Bounds on the lowest ²A₁ and ⁴E levels of He₄⁵⁺ (tall pyramid, R = 1.25 bohr)

Three electrons move in the continuum around fixed nuclei: He(2), He(3) and He(4) form an equilateral triangle of side R, and He(1) is 3R/2 from each of them, where R = 1.25. In atomic units Ĥ = h₁ + h₂ + h₃ + 1/r₁₂ + 1/r₁₃ + 1/r₂₃, with h = −∇²/2 − 2/r_He(1) − 2/r_He(2) − 2/r_He(3) − 2/r_He(4). Energies omit the nuclear repulsion, 3·4/1.25 + 3·4/1.875 = 16. The point group is C3v, with He(1) at (0, 0, 1.30), He(2) at (0.72, 0, −0.43), He(3) at (−0.36, 0.63, −0.43) and He(4) at (−0.36, −0.63, −0.43). In each of the sectors ²A₁ (totally symmetric) and ⁴E (transforming like x), the levels are E₀ ≤ E₁ ≤ …, with each multiplet counted once. Enclose E₀.

Bounds are rounded outwards (lower ones and ρ down, upper ones up). Percentage gaps come from the printed numbers.

The simplest bound unites the centres. With the hydrogen-like g_A = −∇²/2 − 8/r_A, h = (1/4)g_He(1) + (1/4)g_He(2) + (1/4)g_He(3) + (1/4)g_He(4), so dropping the repulsion and filling each g's shells gives at least −72 for doublets (1s² 2s) and −48 for quartets (1s 2s 2p). The states of h below −1.68 are counted by the eigenvalues above 1 of its Birman–Schwinger kernel. Expanding that in 2024 Sturmians, with a bound on the rest, shows that eigenvalue number 27 is at most 0.967, so there are only 26: 9×a₁ + 8×e + a₂. Gaussian orbitals |i⟩ approximate those, and 3×a₁ + 2×e more allow for correlation. Bounds on their residuals prove h ≥ Σ eᵢ|i⟩⟨i| − 1.68(1 − P), where P projects on all 33. These are the main ones used below, with their radius about the centre of charge, their mean inverse distance from each kind of centre (which shows where they sit) and their e:

orbital | √⟨r²⟩ | ⟨1/r_He(1)⟩ | ⟨1/r_He(2)⟩ | e
1a₁ | 0.912 | 0.60 | 1.33 | −7.116
1e | 1.12 | 0.54 | 1.29 | −5.353
2a₁ | 1.34 | 1.89 | 0.65 | −5.244
3a₁ | 1.52 | 0.88 | 0.77 | −3.710
4a₁ | 1.8 | 0.54 | 0.69 | −3.271
2e | 1.7 | 0.67 | 0.70 | −3.216

Without repulsion a configuration has its bare energy, the sum of its e. Bazley's projection restores part of the repulsion: by Cauchy–Schwarz, 1/r₁₂ is at least the operator that is (Q r₁₂ Q)⁻¹ on a set Q of orbital pairs and 0 elsewhere. One use of it is to split Ĥ into pairs, as half the sum of hᵢ + hⱼ + 2/rᵢⱼ. Each term is then above −11.183 (³A₁) as a triplet and −12.246 (¹A₁) as a singlet. That gives (3/4)(−11.183 − 12.246) ≥ −17.572 for doublets, which have on average 3/2 pairs of each kind, and (3/2)(−11.183) ≥ −16.775 for quartets, whose three pairs are all triplets. With the three projected repulsions kept together, a state with an electron outside P is only known to lie above the other two electrons' bound plus that electron's −1.68. That is a ceiling on the bounds, at −13.194 − 1.68 = −14.874 for doublets and −11.762 − 1.68 = −13.442 for quartets. With all pairs in Q, the sectors with the lowest bounds are:

sector | lowest configuration | bare | configurations | E₀ ≥
²A₁ | (1a₁)² 2a₁ | −7.116 − 7.116 − 5.244 = −19.476 | 2214 | −17.214
²E | (1a₁)² 1e | −7.116 − 7.116 − 5.353 = −19.585 | 3990 | −16.937
²A₂ | 1a₁ (1e)² | −7.116 − 5.353 − 5.353 = −17.822 | 1774 | −15.155
⁴E | 1a₁ 1e 2a₁ | −7.116 − 5.353 − 5.244 = −17.713 | 1815 | −15.815
⁴A₂ | 1a₁ (1e)² | −7.116 − 5.353 − 5.353 = −17.822 | 891 | −15.650
⁴A₁ | 1a₁ 2a₁ 3a₁ | −7.116 − 5.244 − 3.710 = −16.070 | 935 | −14.298

The next bare energies in ²A₁ are (1a₁)² 3a₁ at −17.942, 1a₁ (1e)² at −17.822 and 1a₁ (2a₁)² at −17.604. The next bare energies in ⁴E are 1a₁ 1e 3a₁ at −16.179, 1a₁ 1e 4a₁ at −15.740 and 1a₁ 1e 2e at −15.685. With Q limited to pairs of the lowest orbitals (32 s in all), the ceiling and the first two levels' bounds are:

orbitals | ²A₁ ceiling | E₀ ≥ | E₁ ≥ | ⁴E ceiling | E₀ ≥ | E₁ ≥
3 | −14.956 | −18.521 | −17.606 | −14.041 | −17.027 | −15.578
4 | −14.948 | −17.351 | −16.979 | −13.482 | −15.925 | −15.492
5 | −14.939 | −17.321 | −16.531 | −13.464 | −15.908 | −15.052
8 | −14.918 | −17.292 | −15.834 | −13.461 | −15.883 | −14.772
13 | −14.909 | −17.264 | −15.650 | −13.450 | −15.851 | −14.228
19 | −14.905 | −17.257 | −15.622 | −13.448 | −15.845 | −14.201
26 | −14.900 | −17.250 | −15.615 | −13.447 | −15.838 | −14.195
28 | −14.883 | −17.228 | −15.584 | −13.443 | −15.829 | −14.177
33 | −14.874 | −17.214 | −15.563 | −13.442 | −15.815 | −14.158

For a normalized ψ of K symmetrized correlated Gaussians, λ = ⟨Ĥ⟩ is an upper bound and r = (Ĥ − λ)ψ is the residual. If λ < ρ ≤ E₁, then (Ĥ − E₀)(Ĥ − ρ) ≥ 0, which gives Temple's E₀ ≥ λ − ‖r‖²/(ρ − λ). Even with half its kinetic energy, h is certified to stay above −9.4. So with T the electrons' kinetic energy and any s > 0, Ĥ + c ≥ (T + s)/2 for c = 28.2 + s/2. Dividing the product by Ĥ + c discounts the residual's short wavelengths, and gives the weighted bound E₀ ≥ λ − μ(ρ + c)/(ρ − λ) for a certified μ ≥ 2⟨r|(T + s)⁻¹|r⟩. Both norms are rounded up far enough to cover the rounding of λ.

²A₁ has ρ = −15.563, s = 5 and c = 30.7:

K | λ | ‖r‖² | μ | Temple's bound | weighted bound | seconds
2 | −16.803 | 16.2 | 0.540 | −29.9 | −23.395 | 0.3
4 | −17.019 | 12.0 | 0.187 | −25.27 | −18.964 | 0.6
8 | −17.081 | 8.27 | 0.0789 | −22.53 | −17.868 | 1.8
16 | −17.110 | 5.06 | 0.0287 | −20.39 | −17.391 | 4.7
32 | −17.1226 | 3.20 | 0.00920 | −19.18 | −17.2119 | 16
64 | −17.1261 | 1.83 | 0.00261 | −18.30 | −17.1514 | 66
128 | −17.12706 | 0.777 | 0.000720 | −17.624 | −17.13403 | 240

In the last row ρ − λ = 1.56406, so the weighted bound subtracts 0.000720·15.137/1.56406 ≤ 0.00697.

⁴E has ρ = −14.158, s = 5 and c = 30.7:

K | λ | ‖r‖² | μ | Temple's bound | weighted bound | seconds
2 | −15.332 | 16.8 | 0.587 | −29.7 | −23.603 | 0.3
4 | −15.610 | 12.3 | 0.224 | −24.09 | −18.162 | 0.6
8 | −15.696 | 9.35 | 0.105 | −21.78 | −16.826 | 1.7
16 | −15.742 | 5.70 | 0.0369 | −19.35 | −16.128 | 4.8
32 | −15.757 | 3.39 | 0.0134 | −17.88 | −15.896 | 18
64 | −15.7625 | 2.11 | 0.00381 | −17.08 | −15.8018 | 72
128 | −15.7639 | 1.29 | 0.00118 | −16.568 | −15.7761 | 260

In the last row ρ − λ = 1.6059, so the weighted bound subtracts 0.00118·16.542/1.6059 ≤ 0.0122.

Here are the lower bounds together. In brackets is each one's gap to the best upper bound, relative to the ionization energy (the ion's ground energy, from a separate trial function, less this level's upper bound: −13.134 + 17.127 = 3.993 for ²A₁) and the mean electron repulsion (1.874 for ⁴E).

method | ²A₁ | ⁴E
united centres | −72 (1374%) | −48 (1720%)
bare | −19.476 (59%) | −17.713 (104%)
pairs | −17.572 (11%) | −16.775 (54%)
Bazley, 33 orbitals | −17.214 (2.2%) | −15.815 (2.7%)
Temple | −17.624 (12%) | −16.568 (43%)
weighted | −17.13403 (0.17%) | −15.7761 (0.65%)
E₀ ∈ | [−17.13403, −17.12706] | [−15.7761, −15.7639]

⁴E − ²A₁ is in [1.35096, 1.37013], and the first row whose bound on ⁴E proves that order is "pairs". Adding 16 for the centres puts ²A₁ above −1.135, at least 4.865 above separated ground-state He⁺ + He⁺ + He⁺ + He²⁺ (−2 − 2 − 2 = −6). Adding 16 for the centres puts ⁴E above 0.223, at least 6.223 above separated ground-state He⁺ + He⁺ + He⁺ + He²⁺. The lowest doublet is ²A₁, as the same methods give ²E ≥ −16.937 and ²A₂ ≥ −15.155. The lowest quartet is ⁴E, as the same methods give ⁴A₂ ≥ −15.650 and ⁴A₁ ≥ −14.298. The last trial functions have these means, which are not bounds (Σ runs over the electrons or their pairs, and equivalent centres are averaged):

state | kinetic energy | r₁₂ | Σ1/rᵢⱼ | Σ1/r_He(1) | Σ1/r_He(2)
²A₁ | 6.247 | 1.67 | 2.205 | 3.164 | 3.208
⁴E | 7.556 | 1.81 | 1.874 | 3.104 | 3.164